Which occupied and virtual blocks of T1 and T2 matter: some out-of-plane π and unpaired electrons of FeF(CO)₃ with its C7–O8 bond stretched to 1.65 Å

FeF(CO)₃, square planar at the metal, with its C7–O8 bond stretched from 1.15 to 1.65 Å. It lies in the xy plane. Bond lengths in Å: C3–O4, C5–O6 1.15. We keep 9 electrons in 8 localized ROHF/6-31G orbitals of the doublet, and freeze the other 68. Filled in the mean field: 1 = πz(C3–O4), 2 = πz(C5–O6), 3 = pz(O8), 4 = pz(F). Half filled: 5 = dz²(Fe). Empty: 6 = pz(C7), 7 = πz*(C3–O4), 8 = πz*(C5–O6).

H = Σ h_pq E_pq + ½ Σ (pq|rs)(E_pq E_rs − δ_qr E_ps), where E_pq = a_p†a_q + b_p†b_q, and a and b annihilate up and down electrons. Our bounds are for this finite model, defined by these rounded integrals, with h_pq = h_qp, (pq|rs) = (qp|rs) = (rs|pq) and all others zero. Repulsion integrals under 3 were replaced by their mean field. All energies are in millihartree.
h11 = −2277, h22 = −2284, h33 = −2020, h44 = −2471, h55 = −2187, h66 = −1905, h77 = −1933, h88 = −1939, h12 = −2, h13 = −1, h14 = 1, h17 = −6, h18 = 3, h24 = 3, h26 = 5, h27 = 5, h28 = −16, h34 = 6, h36 = −1, h37 = 1, h38 = 2, h46 = 29, h47 = 16, h48 = 17, h67 = −26, h68 = 8, h78 = −24
(11|11) = 631, (11|22) = 136, (11|33) = 123, (11|44) = 119, (11|55) = 194, (11|66) = 158, (11|77) = 507, (11|88) = 153, (22|22) = 629, (22|33) = 89, (22|44) = 162, (22|55) = 195, (22|66) = 123, (22|77) = 154, (22|88) = 514, (33|33) = 663, (33|44) = 141, (33|55) = 163, (33|66) = 359, (33|77) = 135, (33|88) = 102, (44|44) = 836, (44|55) = 280, (44|66) = 205, (44|77) = 151, (44|88) = 194, (55|55) = 832, (55|66) = 316, (55|77) = 285, (55|88) = 273, (66|66) = 515, (66|77) = 193, (66|88) = 152, (77|77) = 542, (77|88) = 183, (88|88) = 551
(17|17) = 143, (28|28) = 146, (36|36) = 83, (46|46) = 4, (47|47) = 3, (48|48) = 3, (56|56) = 3, (68|68) = 3
(11|14) = −4, (11|17) = −118, (11|18) = −3, (11|28) = 13, (11|36) = 13, (11|47) = 16, (11|67) = −7, (11|68) = −3, (11|78) = −3, (22|17) = 13, (22|23) = −4, (22|24) = −6, (22|26) = −14, (22|27) = −5, (22|28) = −118, (22|36) = 11, (22|38) = 9, (22|48) = 12, (22|68) = 9, (33|17) = 9, (33|26) = 7, (33|28) = 9, (33|34) = −5, (33|36) = −136, (33|37) = −4, (33|38) = −12, (33|46) = 10, (44|14) = −3, (44|17) = 17, (44|24) = −3, (44|28) = 23, (44|34) = −6, (44|36) = 22, (44|46) = −46, (44|47) = −39, (44|48) = −36, (44|67) = 6, (44|78) = 3, (55|17) = 46, (55|26) = −4, (55|28) = 45, (55|36) = 45, (55|37) = 4, (55|38) = −5, (55|47) = −3, (55|67) = 15, (55|68) = −37, (55|78) = 4, (66|17) = 22, (66|26) = 9, (66|28) = 18, (66|34) = 3, (66|36) = 54, (66|38) = −5, (66|46) = 15, (66|67) = −3, (66|68) = −7, (77|16) = −3, (77|17) = 20, (77|18) = −4, (77|27) = 3, (77|28) = 20, (77|36) = 20, (77|47) = 16, (77|67) = −7, (77|68) = −7, (77|78) = −4, (88|17) = 20, (88|26) = −8, (88|27) = −4, (88|28) = 19, (88|36) = 16, (88|38) = 8, (88|48) = 12, (88|67) = 3, (88|68) = 3, (88|78) = −3
(14|17) = 6, (17|28) = 5, (17|36) = 4, (23|28) = 3, (24|28) = 5, (26|28) = 6, (28|36) = 3, (28|68) = −4, (34|36) = 4, (36|38) = 3, (36|68) = −3, (46|47) = 3, (46|48) = 3

We want the energy E of the lowest doublet to within 0.07, using only some blocks of the three-index conditions. A block takes each factor from one class of the mean field's orbitals: occupied (o), {1,2,3,4}; singly occupied (s), {5}; virtual (v), {6,7,8}. The variational 2-RDM (two-electron reduced density matrix) lower bound, or bootstrap, is a semidefinite program. Its unknowns are the one- and two-body moments (expectation values), and it minimizes ⟨H⟩ under conditions that the true state meets. The moments that it finds, the minimizer, need not be those of any state. They can be taken real, and averaged over spin rotations and the changes of orbitals' signs that leave H unchanged. For an open shell, averaging over rotations makes the program smaller but the bound weaker. We start with the sum rules ⟨N⟩ = 9, ⟨E_pq N⟩ = 9⟨E_pq⟩ and ⟨S²⟩ = ¾, and with ⟨O†O⟩ ≥ 0 for every O that removes two electrons (the P condition), adds two (Q) or moves one (G). At each step we try further conditions, shortlist them, and from that list keep the cheapest that meets the target, or else the cheapest that gains at least three quarters as much as the best. A new block can be a matrix of its own, or share one with other blocks, which adds the entries between them. If it joins the last matrix that we kept, we count only the rise in cost.

For orbital 1, say, α1 = a1†a1, β1 = b1†b1, α1′ = 1 − α1, n1 = E11, m1 = 2 − n1, q1 = n1 − 1, S1 is its spin, and s1 and d1 project on single and double occupation. A configuration lists the number of electrons in each orbital. The upper bound comes from a trial state, here the lowest doublet eigenvector, at −12840.753. Its main configurations, with their weights rounded down, are 22221000 93.2%, 20221002 2.1%, 02221020 1.9%, 22021200 1.3%, 22121100 0.86%, 12221010 0.18%. Numbers are computed in floating point unless they are called proved. Proved bounds are rounded outwards. Unproved energies and gains can be off by 1 in their last digit, as we round them so that they add up. Working uses the printed numbers, an expectation value given without working uses the unrounded moments, and a 0 may be a small number rounded.

Step 1. P, Q and G give −12842.063, which leaves a gap of 1.310. We show a few of the moments, rounded, in units of 10⁻⁴. We mostly pick ones that differ a lot from the trial state's, or that a test below depends on.
moment | meaning | trial state | minimizer
m3q5 | holes in pz(O8) times excess electrons in dz²(Fe) | 0 | −113
q5n6 | excess electrons in dz²(Fe) times electrons in pz(C7) | 0 | −135
q5n7 | excess electrons in dz²(Fe) times electrons in πz*(C3–O4) | 0 | −124
S2·S5 | spin correlation of πz(C5–O6) and dz²(Fe) | 0 | 41
S5·S6 | spin correlation of dz²(Fe) and pz(C7) | 1 | 73
E63 | an electron from pz(O8) to pz(C7) | 1153 | 1219
E63² | a pair from pz(O8) to pz(C7) | −2303 | −2439
Against the trial state, the minimizer changes the terms of H that move no electrons by +2.30. Among the others, it saves most on moving a pair from pz(O8) to pz(C7) (−1.13), then an electron from pz(O8) to pz(C7) (−0.76), then a pair from πz(C3–O4) to πz*(C3–O4) (−0.68).

To find the numbered tests, we scan thousands of simple three-index inequalities at the minimizer, and pick a few that it breaks, favouring short ones with a large estimated gain.

Erdahl's T2 condition is ⟨O†O + OO†⟩ ≥ 0 for any sum O of products of a creator followed by two annihilators. The three-body terms cancel.
(1) This tests the spins and occupations of pz(O8), dz²(Fe) and pz(C7) with the T2 operators u = a5†a3a6, v = b5†a3b6 and w = b5†a6b6, writing (u,v) for ⟨u†v + vu†⟩.
(u,u) = ⟨α3α5′α6 + α3′α5α6′⟩ = ⟨α6 + α3′α5 − α3′α6 − α5α6⟩ = 223 + 89 − 207 − 102 = 3
(v,v) = ⟨α3β5′β6 + α3′β5β6′⟩ = ⟨β6 + α3′β5 − α3′β6 − β5β6⟩ = 223 + 61 − 156 − 102 = 26
(w,w) = ⟨β5′α6β6 + β5α6′β6′⟩ = ⟨β5 − β5α6 − β5β6 + α6β6⟩ = 4975 − 53 − 102 + 154 = 4974
(u,v) = ⟨a5†b6†b5a6⟩ = −49
(u,w) = ⟨−a5†b6†b5a3⟩ = 110
(v,w) = ⟨−a6†a3β5 + a6†a3β6⟩ = −254 + (−90) = −344
For O = 17u + 17v + w, (O,O) = 289(3) + 289(26) + 4974 + 578(−49) + 34(110) + 34(−344) = −22923, which is impossible. The trial state gives 5577.

T1 is like T2, but for products of three annihilators.
(2) This tests the amplitude for moving an electron from pz(C7) to πz*(C3–O4) with the T1 operators u = a5b5a6 and v = a5b5a7.
(u,u) = ⟨α5β5α6 + α5′β5′α6′⟩ = ⟨1 − α5 − β5 − α6 + α5β5 + α5α6 + β5α6⟩ = 10000 − 4975 − 4975 − 223 + 0 + 102 + 53 = −18, which is already impossible
(v,v) = ⟨α5β5α7 + α5′β5′α7′⟩ = ⟨1 − α5 − β5 − α7 + α5β5 + α5α7 + β5α7⟩ = 10000 − 4975 − 4975 − 226 + 0 + 69 + 95 = −12, which is already impossible
(u,v) = ⟨−a7†a6 + a7†a6α5 + a7†a6β5⟩ = −20 + 10 + 1 = −9
For O = 2u + v, (O,O) = 4(−18) + (−12) + 4(−9) = −120, which is impossible. The trial state gives 0.

A condition's cost is its number of Lagrange multipliers: one for an equation or inequality, and r(r + 1)/2 for each spin block with r rows, which makes 6304 for P, Q and G. Its least eigenvalue is that of its matrix at the current minimizer, in the moments' units, with a row for each distinct product of operators. Its gain is the rise in the bound when we add it and solve again.
condition | cost | least eigenvalue | gain
T1 on ooo | 220 | 9340 | 0.000
T1 on oos | 157 | 4754 | 0.000
T1 on oov | 1347 | −22 | 0.519
T1 on oss | 10 | 0.03 | 0.000
T1 on osv | 378 | −55 | 0.060
T1 on ovv | 744 | −5.5 | 0.043
T1 on ssv | 6 | −25 | 0.239
T1 on svv | 51 | 4647 | 0.000
T1 on vvv | 37 | 9373 | 0.000
T2 on o†oo | 2380 | −0.03 | 0.000
T2 on o†os | 664 | −47 | 0.000
T2 on o†ov | 5832 | −7.8 | 0.002
T2 on o†ss | 10 | −7.8 | 0.014
T2 on o†sv | 378 | 4663 | 0.000
T2 on o†vv | 744 | 9360 | 0.000
T2 on s†oo | 157 | 4700 | 0.000
T2 on s†os | 46 | 4912 | 0.000
T2 on s†ov | 378 | −48 | 0.021
T2 on s†ss | 1 | 4975 | 0.000
T2 on s†sv | 27 | 4862 | 0.000
T2 on s†vv | 51 | 4717 | 0.000
T2 on v†oo | 1347 | 9347 | 0.000
T2 on v†os | 378 | 4733 | 0.000
T2 on v†ov | 3294 | −30 | 0.868
T2 on v†ss | 6 | 45 | 0.000
T2 on v†sv | 216 | −44 | 0.014
T2 on v†vv | 423 | −16 | 0.009
We keep T2 on v†ov, and the gap falls to 0.442.

Step 2.
moment | meaning | trial state | minimizer
d6 | pz(C7) doubly occupied | 136 | 141
q5n6 | excess electrons in dz²(Fe) times electrons in pz(C7) | 0 | −57
S3·S5 | spin correlation of pz(O8) and dz²(Fe) | −1 | −44
S5·S6 | spin correlation of dz²(Fe) and pz(C7) | 1 | 90
E86 | an electron from pz(C7) to πz*(C5–O6) | 48 | 58

(3) This tests the spins and occupations of dz²(Fe) and pz(C7) with the T2 operators u = b6†b5a6, v = α6a5 and w = β6a5.
(u,u) = ⟨β5α6β6′ + β5′α6′β6⟩ = ⟨β6 + β5α6 − β5β6 − α6β6⟩ = 210 + 61 − 121 − 141 = 9
(v,v) = ⟨α5α6 + α5′α6⟩ = ⟨α6⟩ = 210
(w,w) = ⟨α5β6 + α5′β6⟩ = ⟨β6⟩ = 210
(u,v) = ⟨−a5†b6†b5a6⟩ = 60
(u,w) = ⟨a5†b6†b5a6⟩ = −60
(v,w) = ⟨α6β6⟩ = 141
For O = 2u − v + w, (O,O) = 4(9) + 210 + 210 − 4(60) + 4(−60) − 2(141) = −306, which is impossible. The trial state gives 268.

(4) This tests the spins and occupations of pz(O8), dz²(Fe) and pz(C7) with the T1 operators u = a3a5b6 and v = a3b5a6.
(u,u) = ⟨α3α5β6 + α3′α5′β6′⟩ = ⟨α3′ − α3′α5 − α3′β6 + α5β6⟩ = 195 − 104 − 146 + 61 = 6
(v,v) = ⟨α3β5α6 + α3′β5′α6′⟩ = ⟨α3′ − α3′β5 − α3′α6 + β5α6⟩ = 195 − 74 − 191 + 61 = −9, which is already impossible
(u,v) = ⟨−a5†b6†b5a6⟩ = 60
For O = u − v, (O,O) = 6 + (−9) − 2(60) = −123, which is impossible. The trial state gives 44.

From here on we list a block on its own only if its least eigenvalue is negative, and among the six lowest for single blocks. We try only a few shared matrices: up to five that add a block to the last matrix that we kept and, from step 3, up to two that pair new blocks of the other type, T1 or T2. Where there are more to choose from, we compare their least eigenvalues, and favour low ones. We solve with 31 conditions, and list 11.
condition | cost | least eigenvalue | gain
T1 on osv | 378 | −68 | 0.039
T1 on ovv | 744 | −4.8 | 0.068
T1 on ssv | 6 | −12 | 0.027
T2 on o†ss | 10 | −6.8 | 0.003
T2 on s†ov | 378 | −59 | 0.029
T2 on v†sv | 216 | −55 | 0.023
T2 on v†ov and o†oo in one matrix | 7852 | −7.9 | 0.130
T2 on v†ov and o†ov in one matrix | 14472 | −7.2 | 0.047
T2 on v†ov and o†ss in one matrix | 298 | −6.8 | 0.003
T2 on v†ov and s†ov in one matrix | 2538 | −59 | 0.029
T2 on v†ov and v†sv in one matrix | 1836 | −55 | 0.023
The last addition has raised the gain of T1 on ovv from 0.043 to 0.068. We keep T2 on v†ov and o†oo in one matrix, and the gap falls to 0.312.

Step 3.
moment | meaning | trial state | minimizer
d6 | pz(C7) doubly occupied | 136 | 140
q5n6 | excess electrons in dz²(Fe) times electrons in pz(C7) | 0 | −39
S3·S5 | spin correlation of pz(O8) and dz²(Fe) | −1 | −46
S5·S6 | spin correlation of dz²(Fe) and pz(C7) | 1 | 88
E63 | an electron from pz(O8) to pz(C7) | 1153 | 1167

(5) This tests the amplitude for moving an electron from pz(O8) to pz(C7) with the T2 operators u = b6†b5a6, v = α6a5 and w = b6†a3b5.
(u,u) = ⟨β5α6β6′ + β5′α6′β6⟩ = ⟨β6 + β5α6 − β5β6 − α6β6⟩ = 201 + 61 − 120 − 140 = 2
(v,v) = ⟨α5α6 + α5′α6⟩ = ⟨α6⟩ = 201
(w,w) = ⟨α3β5β6′ + α3′β5′β6⟩ = ⟨β5 − α3′β5 + α3′β6 − β5β6⟩ = 4987 − 72 + 142 − 120 = 4937
(u,v) = ⟨−a5†b6†b5a6⟩ = 59
(u,w) = ⟨−a6†a3β5 + a6†a3β6⟩ = −229 + (−81) = −310
(v,w) = 0
For O = 15u − 3v + w, (O,O) = 225(2) + 9(201) + 4937 − 90(59) + 30(−310) − 6(0) = −7414, which is impossible. The trial state gives 5874.

(6) This tests the spins and occupations of pz(O8), dz²(Fe) and pz(C7) with the T1 operators u = a3a5b6, v = a3b5a6 and w = a5a6b6.
(u,u) = ⟨α3α5β6 + α3′α5′β6′⟩ = ⟨α3′ − α3′α5 − α3′β6 + α5β6⟩ = 189 − 102 − 142 + 61 = 6
(v,v) = ⟨α3β5α6 + α3′β5′α6′⟩ = ⟨α3′ − α3′β5 − α3′α6 + β5α6⟩ = 189 − 72 − 188 + 61 = −10, which is already impossible
(w,w) = ⟨α5α6β6 + α5′α6′β6′⟩ = ⟨1 − α5 − α6 − β6 + α5α6 + α5β6 + α6β6⟩ = 10000 − 4987 − 201 − 201 + 120 + 61 + 140 = 4932
(u,v) = ⟨−a5†b6†b5a6⟩ = 59
(u,w) = ⟨a6†a3 − a6†a3α5 − a6†a3β6⟩ = 584 − 357 − (−81) = 308
(v,w) = ⟨−a5†b6†b5a3⟩ = 129
For O = 20u − 20v − w, (O,O) = 400(6) + 400(−10) + 4932 − 800(59) − 40(308) + 40(129) = −51028, which is impossible. The trial state gives 8325.

We solve with 32 conditions, and list 13.
condition | cost | least eigenvalue | gain
T1 on oss | 10 | −4.9 | 0.037
T1 on osv | 378 | −63 | 0.038
T1 on ssv | 6 | −10 | 0.020
T2 on o†ss | 10 | −8.0 | 0.009
T2 on s†ov | 378 | −59 | 0.033
T2 on v†sv | 216 | −59 | 0.025
T2 on v†ov, o†oo and o†ss in one matrix | 554 | −8.0 | 0.009
T2 on v†ov, o†oo and o†vv in one matrix | 6360 | −7.2 | 0.034
T2 on v†ov, o†oo and s†os in one matrix | 1374 | −7.4 | 0.044
T2 on v†ov, o†oo and s†ov in one matrix | 4362 | −59 | 0.033
T2 on v†ov, o†oo and v†sv in one matrix | 3204 | −59 | 0.025
T1 on osv and svv in one matrix | 681 | −66 | 0.040
T1 on oos and osv in one matrix | 991 | −65 | 0.039
The last addition has raised the gain of T2 on o†ss from 0.003 to 0.009. We keep T1 on oss, and the gap falls to 0.275.

Step 4.
moment | meaning | trial state | minimizer
q5n6 | excess electrons in dz²(Fe) times electrons in pz(C7) | 0 | −38
S3·S5 | spin correlation of pz(O8) and dz²(Fe) | −1 | −83
S5·S6 | spin correlation of dz²(Fe) and pz(C7) | 1 | 86
E63 | an electron from pz(O8) to pz(C7) | 1153 | 1168
E63² | a pair from pz(O8) to pz(C7) | −2303 | −2326
Against the trial state, the minimizer changes the terms of H that move no electrons by +0.742. Among the others, it saves most on moving an electron from pz(O8) to pz(C7) (−0.247), then a pair from pz(O8) to pz(C7) (−0.190), then a pair from πz(C3–O4) to πz*(C3–O4) (−0.153).

(7) This tests the spins and occupations of pz(O8), dz²(Fe) and pz(C7) with the T1 operators u = a3a5b6, v = a3b5a6 and w = a3a5b8.
(u,u) = ⟨α3α5β6 + α3′α5′β6′⟩ = ⟨α3′ − α3′α5 − α3′β6 + α5β6⟩ = 189 − 118 − 141 + 61 = −9, which is already impossible
(v,v) = ⟨α3β5α6 + α3′β5′α6′⟩ = ⟨α3′ − α3′β5 − α3′α6 + β5α6⟩ = 189 − 63 − 187 + 61 = 0
(w,w) = ⟨α3α5β8 + α3′α5′β8′⟩ = ⟨α3′ − α3′α5 − α3′β8 + α5β8⟩ = 189 − 118 − 4 + 104 = 171
(u,v) = ⟨−a5†b6†b5a6⟩ = 57
(u,w) = ⟨−b8†b6α3′ + b8†b6α5⟩ = −10 + 10 = 0
(v,w) = ⟨−a5†b8†b5a6⟩ = 13
For O = 19u − 18v + w, (O,O) = 361(−9) + 324(0) + 171 − 684(57) + 38(0) − 36(13) = −42534, which is impossible. The trial state gives 16227.

We solve with 31 conditions, and list 13.
condition | cost | least eigenvalue | gain
T1 on osv | 378 | −66 | 0.042
T1 on ssv | 6 | −4.6 | 0.004
T2 on o†os | 664 | −11 | 0.000
T2 on o†ss | 10 | −4.4 | 0.002
T2 on s†ov | 378 | −57 | 0.030
T2 on v†sv | 216 | −58 | 0.024
T1 on oss and ooo in one matrix | 300 | 0 | 0.000
T1 on oss and oov in one matrix | 1539 | −0.64 | 0.002
T1 on oss and osv in one matrix | 474 | −66 | 0.042
T1 on oss and ovv in one matrix | 888 | −1.6 | 0.018
T1 on oss and ssv in one matrix | 18 | −4.8 | 0.007
T2 on v†os and v†sv in one matrix | 1134 | −74 | 0.033
T2 on o†sv and v†sv in one matrix | 1134 | −74 | 0.032
We keep T1 on osv, and the gap falls to 0.233.

Step 5. The unit is now 10⁻⁵.
moment | meaning | trial state | minimizer
d8 | πz*(C5–O6) doubly occupied | 2187 | 2196
s5 | dz²(Fe) singly occupied | 100000 | 99712
m2n8 | holes in πz(C5–O6) times electrons in πz*(C5–O6) | 8978 | 9066
S3·S5 | spin correlation of pz(O8) and dz²(Fe) | −13 | −215
E63 | an electron from pz(O8) to pz(C7) | 11534 | 11614

(8) This tests a diagonal element of T1 on πz(C5–O6) and πz*(C5–O6), with u = a2a8b8.
(u,u) = ⟨α2α8β8 + α2′α8′β8′⟩ = ⟨α2′ − α2′α8 − α2′β8 + α8β8⟩ = 2325 − 2312 − 2221 + 2196 = −12, which is impossible. The trial state gives 0.5.

We solve with 30 conditions, and list 13.
condition | cost | least eigenvalue | gain
T1 on oov | 1347 | −7.6 | 0.002
T1 on ovv | 744 | −16 | 0.019
T1 on ssv | 6 | −52 | 0.005
T2 on o†os | 664 | −1.6 | 0.000
T2 on o†ov | 5832 | −2.4 | 0.002
T2 on o†ss | 10 | −48 | 0.002
T1 on osv and oos in one matrix | 613 | −62 | 0.001
T1 on osv and oov in one matrix | 2715 | −7.6 | 0.002
T1 on osv and ovv in one matrix | 1752 | −16 | 0.019
T1 on osv and ssv in one matrix | 78 | −52 | 0.005
T1 on osv and svv in one matrix | 303 | −60 | 0.002
T2 on o†ss and v†ss in one matrix | 28 | −51 | 0.002
T2 on o†ov and o†ss in one matrix | 6226 | −48 | 0.004
We keep T1 on ovv, and the gap falls to 0.214.

Step 6.
moment | meaning | trial state | minimizer
q5 | excess electrons in dz²(Fe) | 0 | −233
m1q5 | holes in πz(C3–O4) times excess electrons in dz²(Fe) | 0 | −583
S3·S5 | spin correlation of pz(O8) and dz²(Fe) | −13 | −239
S5·S6 | spin correlation of dz²(Fe) and pz(C7) | 13 | 179
E63 | an electron from pz(O8) to pz(C7) | 11534 | 11619

(9) This tests a diagonal element of T2 on πz(C3–O4) and dz²(Fe), with u = b1†a5b5.
(u,u) = ⟨β1′α5β5 + β1α5′β5′⟩ = ⟨1 − β1′ − α5 − β5 + β1′α5 + β1′β5 + α5β5⟩ = 100000 − 2150 − 49884 − 49884 + 932 + 927 + 0 = −59, which is impossible. The trial state gives 0.

We solve with 29 conditions, and list 13.
condition | cost | least eigenvalue | gain
T1 on oov | 1347 | −9.3 | 0.006
T1 on ssv | 6 | −54 | 0.018
T2 on o†os | 664 | −3.1 | 0.000
T2 on o†ov | 5832 | −2.2 | 0.001
T2 on o†ss | 10 | −59 | 0.008
T2 on s†ov | 378 | −5.4 | 0.000
T1 on ovv and ooo in one matrix | 988 | −4.0 | 0.005
T1 on ovv and oov in one matrix | 3291 | −88 | 0.034
T1 on ovv and ssv in one matrix | 114 | −54 | 0.018
T1 on ovv and svv in one matrix | 411 | 0 | 0.000
T1 on ovv and vvv in one matrix | 337 | −1.8 | 0.001
T2 on s†oo and s†ov in one matrix | 991 | −156 | 0.000
T2 on s†ov and s†vv in one matrix | 681 | −62 | 0.000
The last addition has raised the gain of T1 on oov from 0.002 to 0.006. We keep T1 on ovv and oov in one matrix, and the gap falls to 0.180.

Step 7.
moment | meaning | trial state | minimizer
q5n7 | excess electrons in dz²(Fe) times electrons in πz*(C3–O4) | 0 | −248
S3·S5 | spin correlation of pz(O8) and dz²(Fe) | −13 | −267
S5·S6 | spin correlation of dz²(Fe) and pz(C7) | 13 | 192
E63 | an electron from pz(O8) to pz(C7) | 11534 | 11614
E73q5 | an electron from pz(O8) to πz*(C3–O4), times excess electrons in dz²(Fe) | 0 | −12
Against the trial state, the minimizer changes the terms of H that move no electrons by +0.536. Among the others, it saves most on moving an electron from pz(O8) to pz(C7) (−0.171), then a pair from πz(C3–O4) to πz*(C3–O4) (−0.128), then a pair from pz(O8) to pz(C7) (−0.095).

(10) This tests the amplitude for moving an electron from pz(O8) to πz*(C3–O4) with the T1 operators u = a5b5a7 and v = a3a5b5.
(u,u) = ⟨α5β5α7 + α5′β5′α7′⟩ = ⟨1 − α5 − β5 − α7 + α5β5 + α5α7 + β5α7⟩ = 100000 − 49968 − 49968 − 2155 + 0 + 1017 + 1014 = −60, which is already impossible
(v,v) = ⟨α3α5β5 + α3′α5′β5′⟩ = ⟨α3′ − α3′α5 − α3′β5 + α5β5⟩ = 1876 − 1016 − 838 + 0 = 22
(u,v) = ⟨−a7†a3 + a7†a3α5 + a7†a3β5⟩ = −78 + (−2) + 74 = −6
For O = 7u + v, (O,O) = 49(−60) + 22 + 14(−6) = −3002, which is impossible. The trial state gives 0.

We solve with 28 conditions, and list 11.
condition | cost | least eigenvalue | gain
T1 on ssv | 6 | −59 | 0.025
T2 on o†os | 664 | −3.1 | 0.000
T2 on o†ov | 5832 | −0.67 | 0.000
T2 on o†ss | 10 | −58 | 0.013
T1 on ovv, oov and ooo in one matrix | 2020 | −19 | 0.016
T1 on ovv, oov and oos in one matrix | 1681 | 0 | 0.000
T1 on ovv, oov and ssv in one matrix | 258 | −59 | 0.025
T1 on ovv, oov and svv in one matrix | 897 | 0 | 0.000
T1 on ovv, oov and vvv in one matrix | 739 | −7.8 | 0.004
T2 on o†ss and v†ss in one matrix | 28 | −59 | 0.013
T2 on o†ov and o†ss in one matrix | 6226 | −58 | 0.013
The last addition has raised the gain of T1 on ssv from 0.018 to 0.025. We keep T1 on ssv, and the gap falls to 0.155.

We stop here, at our limit of seven steps.

T2′ extends T2 by letting each of its two squares add its own single annihilators, on any of the same orbitals, to O.
These seven additions cost 15575, and fall short of the target. Leaving out each matrix in turn would lose 0.103, 0.008, 0.043, 0.073 and 0.025. For comparison, P, Q and G would leave 0.204 with all of T1 at a cost of 15792, or 0.003 with all of T2′ at a cost of 164856.

For the member of the multiplet with Sz = S, which S₊ annihilates, instead of the average over rotations, P, Q and G alone would cost 18200 and leave an energy gap of 0.622.

For the conditions that we kept, the Lagrange multipliers write H as a constant plus terms with nonnegative expectation values (a sum-of-squares certificate, too long to print). Rounding them and the trial state, checking in exact arithmetic and rounding the result outwards proves −12840.909 ≤ E ≤ −12840.753.
Evaluating the certificate in the trial state shows where the remaining gap is, rounded so as to add up: 0.002 in P, 0.028 in Q, 0.099 in G, 0.012 in T2 on v†ov and o†oo in one matrix, 0.006 in T1 on osv and 0.008 in T1 on ovv and oov in one matrix. The other conditions have under 0.001 each.